Ground-state conditions that use the Hamiltonian: 6 electrons in 5 orbitals of the molecule CCNC=O

The molecule C₃H₇NO (SMILES CCNC=O, with its heavy atoms numbered from the left). Bond lengths in Å: N–C4 1.34; C4–O 1.20; C4–H12 1.11. We keep 6 electrons in 5 delocalized RHF/6-31G orbitals, named by their main parts, and freeze the other 34. Filled in the mean field: 1 = σ(C4–H12), 2 = π(C4–O) + p(N), 3 = π(C4–O) − p(N). Empty: 4 = π*(N–C4–O), 5 = σ*(C4–H12).

H = Σ h_pq E_pq + ½ Σ (pq|rs)(E_pq E_rs − δ_qr E_ps), where E_pq = a_p†a_q + b_p†b_q, and a and b annihilate up and down electrons. Our bounds are for this finite model, defined by these rounded integrals, with h_pq = h_qp, (pq|rs) = (qp|rs) = (rs|pq) and all others zero. All energies are in millihartree.
h11 = −2714, h22 = −2395, h33 = −2123, h44 = −2117, h55 = −1813, h12 = 1, h13 = −1, h14 = 2, h15 = −247, h23 = −35, h24 = 181, h34 = 15
(11|11) = 699, (11|22) = 359, (11|33) = 288, (11|44) = 440, (11|55) = 640, (22|22) = 435, (22|33) = 421, (22|44) = 457, (22|55) = 360, (33|33) = 460, (33|44) = 408, (33|55) = 293, (44|44) = 526, (44|55) = 438, (55|55) = 636
(12|12) = 14, (13|13) = 1, (14|14) = 34, (15|15) = 159, (23|23) = 164, (24|24) = 106, (25|25) = 9, (34|34) = 101, (35|35) = 1, (45|45) = 23
(11|12) = −1, (11|13) = 1, (11|14) = −1, (11|15) = 16, (11|23) = 16, (11|24) = −104, (11|34) = −14, (22|15) = 73, (22|23) = 19, (22|24) = −2, (22|34) = 11, (33|12) = 1, (33|15) = 47, (33|23) = −13, (33|24) = 63, (33|34) = 1, (44|15) = 105, (44|23) = 52, (44|24) = −47, (44|34) = 24, (55|12) = −1, (55|13) = 1, (55|14) = −1, (55|15) = 1, (55|23) = 22, (55|24) = −94, (55|34) = −7
(12|13) = 2, (12|14) = −22, (12|24) = 1, (12|25) = 10, (12|35) = 2, (12|45) = −16, (13|14) = −3, (13|23) = 1, (13|25) = 2, (13|35) = 1, (13|45) = −3, (14|25) = −15, (14|35) = −3, (14|45) = 25, (15|23) = 8, (15|24) = −37, (15|34) = −4, (23|24) = 12, (23|34) = 120, (24|34) = 33, (25|35) = 2, (25|45) = −13, (35|45) = −2

We want to raise a lower bound on the energy E of the lowest singlet by using that it is an eigenstate, and not just any state. The variational 2-RDM (two-electron reduced density matrix) lower bound, or bootstrap, is a semidefinite program. Its unknowns are the one- and two-body moments (expectation values), and it minimizes ⟨H⟩ under conditions that the true state meets. The moments that it finds, the minimizer, need not be those of any state. They can be taken real, and averaged over spin rotations. They obey the sum rules ⟨N⟩ = 6, ⟨E_pq N⟩ = 6⟨E_pq⟩ and ⟨S²⟩ = 0, with ⟨b_p†a_q S₊⟩ = 0 since S₊ = Σ a_p†b_p annihilates a singlet. The usual conditions are ⟨O†O⟩ ≥ 0 for every O that removes two electrons (the P condition), adds two (Q) or moves one (G), and each splits into a singlet and a triplet block by the spin of O. We first tried the removal, attachment and spin-flip conditions below on top of P, Q and G, with thresholds just under the exact ones, but together they closed under 1% of the gap. So, to give them more to do, we start with Q alone. At each step we try further conditions, going on to larger ones, up to a limit, if none gains much. We shortlist them by their results, and from that list keep the cheapest that gains at least three quarters as much as the best.

For orbital 1, say, α1 = a1†a1, β1 = b1†b1, α1′ = 1 − α1, n1 = E11, m1 = 2 − n1, S1 is its spin, and z1, s1 and d1 project on zero, single and double occupation. A configuration lists the number of electrons in each orbital. The upper bound comes from a trial state, here the lowest singlet eigenvector, at −8997.386. Its main configurations, with their weights rounded down, are 22200 96.3%, 22020 1.1%, 20220 0.80%, 02202 0.74%, 21120 0.42%, 11211 0.17%. Numbers are computed in floating point unless they are called proved. Proved bounds are rounded outwards. Unproved energies and gains can be off by 1 in their last digit, as we round them so that they add up. Working uses the printed numbers, an expectation value given without working uses the unrounded moments, and a 0 may be a small number rounded.

If O takes the state into sectors whose energies are all at least E + Δ, then ⟨O†[H, O]⟩ ≥ Δ⟨O†O⟩. With O a combination of single annihilators (removal) or creators (attachment), this is a matrix condition on the two-body moments, as in the extended Koopmans theorem. For spin flips, O is a combination of the a_p†b_q, and we add the same inequality for O†, which cancels the three-body terms.

We need proved thresholds Δ. The trial state proves E ≤ −8997.385, and P, Q and G prove these bounds on the neighbouring sectors, all rounded outwards.
Removing an electron gives a doublet, at least −8626.467. So removal energies are at least −8626.467 − (−8997.385) ≥ 370.
Adding an electron gives a doublet, at least −8739.715. So attachment energies are at least −8739.715 − (−8997.385) ≥ 257.
Flipping a spin gives a triplet, at least −8748.675. So spin-flip energies are at least −8748.675 − (−8997.385) ≥ 248.

Step 1. Q alone gives −9263.079, which leaves a gap of 265.693. We show a few of the moments, rounded, in units of 10⁻³. We mostly pick ones that differ a lot from the trial state's, or that a test below depends on.
moment | meaning | trial state | minimizer
d4 | π*(N–C4–O) doubly occupied | 25 | −951
d5 | σ*(C4–H12) doubly occupied | 8 | −961
n4n5 | electrons in π*(N–C4–O) times electrons in σ*(C4–H12) | 3 | 1940
S4·S5 | spin correlation of π*(N–C4–O) and σ*(C4–H12) | −1 | −1441
E51 | an electron from σ(C4–H12) to σ*(C4–H12) | −6 | 224
E43n4 | an electron from orbital 3 to π*(N–C4–O), times electrons in π*(N–C4–O) | 7 | −201
E51E42 | electrons from σ(C4–H12) to σ*(C4–H12) and from orbital 2 to π*(N–C4–O) | 62 | 405
Against the trial state, the minimizer changes the terms of H that move no electrons by −228.27. Among the others, it saves most on moving an electron from σ(C4–H12) to σ*(C4–H12) (−61.45), then two electrons from σ(C4–H12) and orbital 2 to π*(N–C4–O) and σ*(C4–H12) (−24.89).

The largest Δ at which each condition holds in the trial state is 414 for removal, 264 for attachment and 255 for spin flips, and in the minimizer 351, 313 and −29. That leaves out the eigenvectors of the right-hand side's matrix with eigenvalues under 0.0001.

At each step we search separately for broken removal, attachment and spin-flip inequalities, and reserve up to two numbered tests for them in this step, and up to one in each later step, even if other kinds of test promise more. To find the other numbered tests, we scan thousands of simple inequalities at the minimizer, and pick a few that it breaks, favouring short ones with a large estimated gain.

(1) This tests the energy of removing an electron from orbital 3 and π*(N–C4–O), with O = 2 b3 − b4. We write out the commutator's largest terms, with the moments as plain numbers, and add the others last.
⟨O†[H, O]⟩ = ⟨1642 − 478 d4 − 219.25 n4n5 + 1052 E43n4 + 748.5 E43n5 − 382 E51 − 1531 n4 + …⟩ = 1642 − 478(−0.9507) − 219.25(1.9403) + 1052(−0.2008) + 748.5(0.2081) − 382(0.2238) − 1531(0.0493) + 92.77 ≈ 1547.35
⟨O†O⟩ = ⟨4 − 2 m3 + ½ n4 − 2 E43⟩ = 4.3829
With Δ = 370, ⟨O†[H, O]⟩ − Δ⟨O†O⟩ = 1547.35 − 370(4.3829) ≈ −74.32, which is impossible. The trial state gives 183.14. Mixing in 74.32/257.46 ≈ 29% of the trial state would repair it, so alone it can close at most that much of the gap.

(2) This tests the energy of flipping a spin in π*(N–C4–O), with O = a4†b4.
⟨[O†, [H, O]]⟩ = ⟨(184/3) S4·S5 + 94 E42n5 + 37 E51E42 − (200/3) E41E54 − (100/3) E51n4 + 47 E42n4 − 104 E42m1 + …⟩ = (184/3)(−1.4407) + 94(0.2202) + 37(0.4045) − (200/3)(−0.2238) − (100/3)(−0.2693) + 47(−0.1699) − 104(0.0503) + 4.15 ≈ −37.87
⟨O†O + OO†⟩ = ⟨n4 − 2 d4⟩ = 1.9507
With Δ = 248, ⟨[O†, [H, O]]⟩ − Δ⟨O†O + OO†⟩ = −37.87 − 248(1.9507) ≈ −521.64, which is impossible. The trial state gives 2.06.

(3) X = n4 − n5 takes integer values, so X² ≥ X.
⟨X⟩ = ⟨n4 − n5⟩ = 49 − 39 = 10
⟨X²⟩ = ⟨n4 + n5 + 2 d4 + 2 d5 − 2 n4n5⟩ = 49 + 39 + 2(−951) + 2(−961) − 2(1940) = −7616
⟨½X(X − 1)⟩ = ½(−7616) − ½(10) = −3813, which is impossible. The trial state gives 47.

Erdahl's T2 condition is ⟨O†O + OO†⟩ ≥ 0 for any sum O of products of a creator followed by two annihilators. The three-body terms cancel. Three sets in braces give the orbitals for each of O's three factors. Doublet or quartet limits O to that spin.
A condition's cost is its number of Lagrange multipliers: one for an equation or inequality, and r(r + 1)/2 for each spin block with r rows, which makes 1000 for P, Q and G. Its least eigenvalue is that of its matrix at the current minimizer, in the moments' units, with a row for each distinct product of operators. Its gain is the rise in the bound when we add it and solve again.
To search for good orbitals for a type of condition, we estimate the gains of many choices, solve with up to three of the most promising, and list the best. Other candidates may just take the orbitals of a numbered test. In all we solve with 15 conditions, and list 12.
condition | cost | least eigenvalue | gain
(2) alone | 1 | – | 161.567
(1) alone | 1 | – | 1.157
attachment energies ≥ 257 | 15 | – | 0.000
removal energies ≥ 370 | 15 | – | 1.167
(3) for every choice of orbitals | 20 | – | 169.419
triplet P | 55 | 0 | 0.000
doublet T2 on {3,4,5}†{4,5}{4,5} | 78 | −1928 | 205.226
T2 on {3,4,5}†{4,5}{4,5} | 84 | −1928 | 205.226
singlet P | 120 | −986 | 239.458
spin-flip energies ≥ 248 | 325 | – | 211.420
triplet G | 325 | −993 | 241.850
singlet G | 325 | −1986 | 259.623
We keep doublet T2 on {3,4,5}†{4,5}{4,5}, and the gap falls to 60.467.

Step 2.
moment | meaning | trial state | minimizer
m1 | holes in σ(C4–H12) | 18 | 76
S1·S4 | spin correlation of σ(C4–H12) and π*(N–C4–O) | 0 | −29
E51 | an electron from σ(C4–H12) to σ*(C4–H12) | −6 | 48
E41E52 | electrons from σ(C4–H12) to π*(N–C4–O) and from orbital 2 to σ*(C4–H12) | 16 | −264
E41E54 | electrons from σ(C4–H12) to π*(N–C4–O) and from π*(N–C4–O) to σ*(C4–H12) | 1 | −149
With K = n4 + n5 electrons excited, ⟨K(K − 1)⟩/⟨K⟩ would be 1 for double excitations alone. It is 1.00 in the trial state and 1.44 in the minimizer, whose excitations come in larger bunches.

(4) This tests the energy of flipping a spin in σ(C4–H12) and σ*(C4–H12), with O = 10 a1†b1 − a1†b5 + 10 a5†b5.
⟨[O†, [H, O]]⟩ = ⟨(10645/3) E41E52 − (17795/3) E41E54 + 700 + (5411/3) E51E42 − (9175/3) E51n4 + (9221/3) E52E45 + (25325/3) S1·S4 + …⟩ = (10645/3)(−0.2641) − (17795/3)(−0.149) + 700 + (5411/3)(0.3724) − (9175/3)(−0.197) + (9221/3)(0.0826) + (25325/3)(−0.0292) + (−137.1) ≈ 1791.17
⟨O†O + OO†⟩ = ⟨1 + (199/2) m1 + (199/2) n5 − 200 z1 − 200 d5 + ½ m1n5 + (802/3) S1·S5 + 20 E51n5 − 20 E51m1⟩ = 10.2752
With Δ = 248, ⟨[O†, [H, O]]⟩ − Δ⟨O†O + OO†⟩ = 1791.17 − 248(10.2752) ≈ −757.08, which is impossible. The trial state gives 627.88. So alone it can close at most 757.08/1384.96 ≈ 55% of the gap.

(5) This tests the amplitude for moving an electron from σ(C4–H12) to σ*(C4–H12) with the T2 operators u = b1†a1a5 and v = b4†a1a4, writing (u,v) for ⟨u†v + vu†⟩.
(u,u) = ⟨α1β1′α5 + α1′β1α5′⟩ = ⟨α1′ − α1′β1′ − α1′α5 + β1′α5⟩ = 38 − 29 − 14 + 20 = 15
(v,v) = ⟨α1α4β4′ + α1′α4′β4⟩ = ⟨α4 − α1′α4 + α1′β4 − α4β4⟩ = 57 − 37 + 17 − 27 = 10
(u,v) = ⟨−a5†b4†b1a4⟩ = 83
For O = u − v, (O,O) = 15 + 10 − 2(83) = −141, which is impossible. The trial state gives 1.7.

We can ask that a few orbitals have a positive reduced density matrix, with only the electron numbers and spins that the other orbitals can complete. Its higher moments are new unknowns, shared with any other condition on those orbitals. The stability condition is ⟨[O†, [H, O]]⟩ ≥ 0 for every combination O of the E_pq, which keeps N and S and so can't lower the energy. A density matrix has a row for each allowed state. Higher moments are chosen to make the least eigenvalue as large as possible, even where kept conditions share them.
We solve with 16 conditions, and list 12. From a long list like this one we also drop some at random, but never the best of all.
condition | cost | least eigenvalue | gain
(4) alone | 1 | – | 1.451
(5) alone | 1 | – | 16.596
removal energies ≥ 370 | 15 | – | 0.000
attachment energies ≥ 257 | 15 | – | 0.007
triplet P | 55 | 0 | 0.000
T2 on {2,3,4}†{1,5}{1,5} | 84 | −237 | 33.768
density matrix of {1,4,5} | 91 | −22 | 39.013
singlet P | 120 | −166 | 35.664
stability condition | 325 | – | 0.000
singlet G | 325 | −184 | 54.558
spin-flip energies ≥ 248 | 325 | – | 7.500
triplet G | 325 | −120 | 36.624
The last addition has cut the gain of spin-flip energies ≥ 248 from 211.420 to 7.500. We keep singlet G, and the gap falls to 5.909.

Step 3. The unit is now 10⁻⁴.
moment | meaning | trial state | minimizer
z1 | σ(C4–H12) empty | 81 | 129
z3 | orbital 3 empty | 121 | 134
n4n5 | electrons in π*(N–C4–O) times electrons in σ*(C4–H12) | 29 | 448
S4·S5 | spin correlation of π*(N–C4–O) and σ*(C4–H12) | −12 | −94
E51² | a pair from σ(C4–H12) to σ*(C4–H12) | −1748 | −2174
⟨K(K − 1)⟩/⟨K⟩ is 1.90, against 1.00 in the trial state.

(6) W = 2 S2·S3 + S3·S4 vanishes unless orbital 3 has an unpaired electron. If only orbital 2 has one too, W ≥ −3/2, and if only 4 has, W ≥ −¾. If both have, W is ¾ in the quartet and −¾ ± ½√3 in the doublets. So, rounding down, W ≥ −(13/8) s3.
⟨(13/8) s3 + 2 S2·S3 + S3·S4⟩ = (13/8)(11) + 2(−41) + (−32) ≈ −96, which is impossible. The trial state gives 14.3.

(7) The spin of σ(C4–H12) can't pair fully with orbital 2 and σ*(C4–H12) at once. They have spin j ≤ 1, and its product with a spin ½ is at least −(j + 1)/2. So S1·(S2 + S5) ≥ −s1.
⟨s1 + S1·S2 + S1·S5⟩ = −32 + (−1) + (−21) = −54, which is impossible. The trial state gives 2.

We solve with 14 conditions, and list 12.
condition | cost | least eigenvalue | gain
(7) alone | 1 | – | 0.966
removal energies ≥ 370 | 15 | – | 0.000
attachment energies ≥ 257 | 15 | – | 0.000
doublet T2 on {2,4}†{1}{1,5} | 21 | −57 | 1.652
T2 on {1,4}†{1}{2,5} | 46 | −55 | 2.597
triplet P | 55 | 0 | 0.000
(6) for every choice of orbitals | 60 | – | 1.570
density matrix of {1,2,5} | 91 | −7.1 | 3.905
density matrix of {2,3,4} | 91 | −9.0 | 0.950
singlet P | 120 | −137 | 1.365
spin-flip energies ≥ 248 | 325 | – | 0.337
triplet G | 325 | −125 | 3.640
We keep the density matrix of {1,2,5}, and the gap falls to 2.004.

Step 4.
moment | meaning | trial state | minimizer
d5 | σ*(C4–H12) doubly occupied | 77 | 91
m3n5 | holes in orbital 3 times electrons in σ*(C4–H12) | 7 | 221
n4n5 | electrons in π*(N–C4–O) times electrons in σ*(C4–H12) | 29 | 275
E43² | a pair from orbital 3 to π*(N–C4–O) | −2157 | −2307
E41E53 | electrons from σ(C4–H12) to π*(N–C4–O) and from orbital 3 to σ*(C4–H12) | 145 | 988
Against the trial state, the minimizer changes the terms of H that move no electrons by +3.42. Among the others, it saves most on moving a pair from orbital 3 to π*(N–C4–O) (−1.51), then a pair from σ(C4–H12) to σ*(C4–H12) (−1.35), then two electrons from σ(C4–H12) and orbital 3 to π*(N–C4–O) and σ*(C4–H12) (−0.52).
⟨K(K − 1)⟩/⟨K⟩ is 1.61, against 1.00 in the trial state.

(8) This tests the energy of flipping a spin in orbitals 1, 2 and 3, with O = a1†b1 + a2†b3 + a3†b2.
⟨[O†, [H, O]]⟩ = ⟨168 m3 − (160/3) E41E53 + (202/3) E51E42 − 168 m2 − 46.5 m3n4 + 46.5 m2n4 − 88 E42E34 + …⟩ = 168(0.0314) − (160/3)(0.0988) + (202/3)(0.0631) − 168(0.0241) − 46.5(0.0602) + 46.5(0.0463) − 88(0.022) + 2.77 ≈ 0.39
⟨O†O + OO†⟩ = ⟨m1 + m2 + m3 − 2 z1 − m2m3 + (4/3) S2·S3 + (4/3) E32m1 − (8/3) E31E12 − 2 E32²⟩ = 0.0028
With Δ = 248, ⟨[O†, [H, O]]⟩ − Δ⟨O†O + OO†⟩ = 0.39 − 248(0.0028) ≈ −0.3, which is impossible. The trial state gives 2.8. So alone it can close at most 0.3/3.1 ≈ 10% of the gap.

(9) The spin of π*(N–C4–O) can couple to σ*(C4–H12) only while that holds one electron, and S4·S5 is −¾ in a singlet and ¼ in a triplet. So S4·S5 ≥ −¾ s5.
⟨¾ s5 + S4·S5⟩ = ¾(10) + (−31) = −23.5, which is impossible. The trial state gives 2.6.

We solve with 12 conditions, and list 11.
condition | cost | least eigenvalue | gain
(8) alone | 1 | – | 0.001
(9) alone | 1 | – | 0.141
T2 on {5}†{4}{5} | 4 | −16 | 0.141
doublet T2 on {1,5}†{3}{5} | 10 | −31 | 0.132
attachment energies ≥ 257 | 15 | – | 0.000
removal energies ≥ 370 | 15 | – | 0.000
density matrix of {4,5} | 15 | −3.9 | 0.141
triplet P | 55 | 1.5 | 0.000
singlet P | 120 | −81 | 0.298
triplet G | 325 | −77 | 0.792
spin-flip energies ≥ 248 | 325 | – | 0.021
We keep triplet G, and the gap falls to 1.212.

Step 5.
moment | meaning | trial state | minimizer
z1 | σ(C4–H12) empty | 81 | 91
m1n4 | holes in σ(C4–H12) times electrons in π*(N–C4–O) | 43 | 96
n4n5 | electrons in π*(N–C4–O) times electrons in σ*(C4–H12) | 29 | 84
E51² | a pair from σ(C4–H12) to σ*(C4–H12) | −1748 | −1812
E54² | a pair from π*(N–C4–O) to σ*(C4–H12) | 39 | −87
⟨K(K − 1)⟩/⟨K⟩ is 1.17, against 1.00 in the trial state.

(10) This tests the amplitude for moving two electrons from σ(C4–H12) and π*(N–C4–O) to orbital 2 and σ*(C4–H12) with the T2 operators u = b1†a1a5 and v = b2†a1a4.
(u,u) = ⟨α1β1′α5 + α1′β1α5′⟩ = ⟨α1′ − α1′β1′ − α1′α5 + β1′α5⟩ = 97 − 91 − 92 + 88 = 2
(v,v) = ⟨α1β2′α4 + α1′β2α4′⟩ = ⟨α1′ − α1′β2′ − α1′α4 + β2′α4⟩ = 97 − 14 − 23 + 115 = 175
(u,v) = ⟨−a5†b2†b1a4⟩ = −38
For O = 6u + v, (O,O) = 36(2) + 175 + 12(−38) = −209, which is impossible. The trial state gives 13.6.

(11) This tests the amplitude for moving a pair from σ(C4–H12) to σ*(C4–H12) with the P operators u = a5b5, v = a4b4 and w = a1b1.
⟨u†u⟩ = ⟨α5β5⟩ = 88
⟨v†v⟩ = ⟨α4β4⟩ = 266
⟨w†w⟩ = ⟨α1β1⟩ = ⟨1 − α1′ − β1′ + α1′β1′⟩ = 10000 − 97 − 97 + 91 = 9897
⟨u†v⟩ = ⟨a5†b5†b4a4⟩ = −43
⟨u†w⟩ = ⟨a5†b5†b1a1⟩ = −906
⟨v†w⟩ = ⟨a4†b4†b1a1⟩ = −201
For O = 10u + 2v + w, ⟨O†O⟩ = 100(88) + 4(266) + 9897 + 40(−43) + 20(−906) + 4(−201) = −883, which is impossible. The trial state gives 1172.

T1 is like T2, but for products of three annihilators. T2′ extends T2 by letting each of its two squares add its own single annihilators, on any of the same orbitals, to O. Braces limit O to some orbitals.
We solve with 22 conditions, and list 12.
condition | cost | least eigenvalue | gain
(10) with any coefficients | 3 | −5.7 | 0.330
attachment energies ≥ 257 | 15 | – | 0.000
removal energies ≥ 370 | 15 | – | 0.000
doublet T2 on {2,4}†{1}{1,5} | 21 | −8.8 | 0.146
T2 on {1,2}†{1}{4,5} | 46 | −5.7 | 0.330
triplet P | 55 | 1.5 | 0.000
(11) for every choice of orbitals | 60 | – | 0.017
singlet P | 120 | −72 | 0.303
T2′ on {1,2}†{1}{4,5} | 146 | −5.7 | 0.330
T2 on {1,2}†{1,3}{4,5} | 172 | −7.2 | 0.340
T1 on {1,2,4,5} | 220 | −18 | 0.390
spin-flip energies ≥ 248 | 325 | – | 0.000
We keep (10) with any coefficients, and the gap falls to 0.882.

How much does the threshold matter? The least spin-flip energy, from the sectors' lowest eigenvalues, is 255.4. We impose the spin-flip condition with several thresholds, valid or not.
Δ | bound at the start | with our other additions
148 | −9060.897 | −8998.268
248 | −9051.659 | −8998.268
260 | −9050.626 | −8998.126
275 | −9048.748 | −8971.047
355 | over 100 above the trial state | over 100 above the trial state
From Δ = 275 on, a result lies above the trial state's −8997.386. So a threshold that is only guessed can give a false bound.

Our five additions cost 822. Leaving out each addition in turn would lose 0.000, 9.851, 0.840, 1.104 and 0.330. So doublet T2 on {3,4,5}†{4,5}{4,5} could now be dropped. For comparison, P, Q and G leave 1.624 alone, or 0.006 with all of T2′.

For the conditions that we kept, the Lagrange multipliers write H as a constant plus terms with nonnegative expectation values (a sum-of-squares certificate, too long to print). Rounding them and the trial state, checking in exact arithmetic and rounding the result outwards proves −8998.269 ≤ E ≤ −8997.385.
Evaluating the certificate in the trial state shows where the remaining gap is, rounded so as to add up: 0.156 in Q, 0.578 in singlet G, 0.015 in the density matrix of {1,2,5}, 0.100 in triplet G and 0.033 in (10) with any coefficients. The other condition has under 0.001.